Ground state of 26 particles with the inverse-cube repulsion 1/r³ in a 2D harmonic trap

26 identical classical particles move in 2 dimensions, each with the energy U = ρ²/2 at distance ρ from the centre. Each of the 325 pairs adds v = 1/r³, with r the straight-line distance. Enclose the lowest energy E₀ over all configurations.

Bounds are rounded outwards (lower ones down, upper ones up). Gaps come from the printed bounds.

The tangent in r² at r = 2.4 gives v ≥ 0.18084 − 0.018839r² (rounded outwards). As Σ_pairs r² ≤ 26 Σρ², each particle is left with U − 0.489814ρ² ≥ 0, and E₀ ≥ 58.7. A regular 26-gon at ρ = 3.04 has the distances 0.733, 1.455, 2.156, 2.826, 3.454, 4.032, 4.551, 5.004, 5.384, 5.685, 5.903, 6.036, 6.08. Unrounded, they give v = 2.54, 0.325, 0.0998, 0.0443, 0.0243, 0.0153, 0.0106, 0.00798, 0.00641, 0.00544, 0.00486, 0.00455, 0.00445, with U = 4.6208, so E₀ ≤ 200.6.

The best of 600 numerical descents (one mirror line), with its particles grouped by ρ, and with distances and energies from the unrounded positions:
particles | ρ | azimuths φ (°) | nearest r | ΣU | Σv within
4 | 0.73 to 0.79 | 27 115 207 300 | 1.05 to 1.06 | 1.113 | 4.020
9 | 1.62 to 1.86 | 27 69 109 149 188 227 265 306 346 | 1.08 to 1.15 | 13.532 | 6.672
13 | 2.74 to 3.02 | 0 27 54 82 110 137 165 194 221 249 278 305 332 | 1.16 to 1.28 | 52.340 | 6.329
Pairs between rows add 10.743 (1 with 2), 2.699 (1 with 3), 14.193 (2 with 3). The total, verified and rounded up, gives E₀ ≤ 111.65.

Let K(x, x′) = Σ_m K_m(ρ, ρ′) cos m(φ − φ′). If each K_m is a positive semidefinite form in a few functions of ρ, then Σ_ij K, with i = j included, is a sum of squares. Subtracting it and sharing the one-body terms among the pairs gives E₀ ≥ 325 min [v − 2K(x, x′) + W(x) + W(x′)] with W = [U − K(x, x)]/25. With functions adapted to the trial configuration above, a semidefinite program picks K at sampled positions, and the minimum is then bounded rigorously on small cells, and far out by the growth of U. Its dual, the relaxed optimum, is a pair distribution that no configuration need have. The table gives its (uncertified) particle count and mean ρ in zones cut midway between the rows above. Gaps are relative to 26a|v′(a)| = 51.3, with a = 1.15 the median nearest distance.
functions for m = 0, 1, … | relaxed optimum | lower bound | gap | seconds
4 2 2 1 1 | 5.51 at 0.74, 16.14 at 1.87, 4.35 at 2.85 | 86.0 | 50% | 7.4
5 3 2 2 2 1 1 1 | 8.7 at 1.01, 6.15 at 1.95, 11.15 at 2.57 | 95.4 | 32% | 8.3
6 5 4 4 3 3 2 2 1 1 1 1 | 3.28 at 0.67, 8.5 at 1.54, 14.22 at 2.69 | 108.22 | 6.7% | 9.6
8 7 6 6 5 5 4 4 3 3 3 2 2 2 1 1 1 | 3.92 at 0.74, 9.06 at 1.73, 13.02 at 2.82 | 110.97 | 1.3% | 18
11 9 9 8 8 7 7 6 6 5 5 5 4 4 3 3 3 2 2 2 1 1 1 | 3.66 at 0.72, 9.23 at 1.71, 13.11 at 2.82 | 111.18 | 0.92% | 48

A harmonic costs nothing on a thin ring where its own sum vanishes. On the trial's largest row, the unrounded angles give Σ_ij cos m(φ − φ′) = 0.01, 0.0009, 0.0007, 0.05, 0.0004, 0.003, 0.004, 0.01, 0.25, 0.001, 0.04, 0.87, 165.67, 1.31 for m = 1 to 14. Of the best kernel's gap of 0.47 (with shares from unrounded values), 18% is the trial's Σ_ij K, led by m = 4 (5%). Passing from sampled positions to whole cells loses 51%, and the rest is pairs above the minimum.

The number n of particles with ρ < 1.1875 is 4 in the trial and 3.66 in the best kernel's relaxed optimum. Once n is fixed, pairs with two, one or no particles there can have separate minima. For n = 4 a new kernel gives 6 × 0.34564 + 88 × 0.3422 + 231 × 0.34225 ≥ 111.24. One more kernel is made for n = 0 to 3 together and one for n = 5 to 26 together (175 s in all), and each n takes the best bound from any kernel, the earlier ones included:
n | E, at least
0 | 111.60
1 | 111.51
2 | 111.41
3 | 111.29
4 | 111.24
5 | 111.32
6 | 111.45
7 | 111.58
8 to 26 | 111.71
Bounds above 111.65 rule out all but n = 0 to 7 for a ground state. In all, 111.24 ≤ E₀ ≤ 111.65, a gap of 0.80% against the tangent's 103%.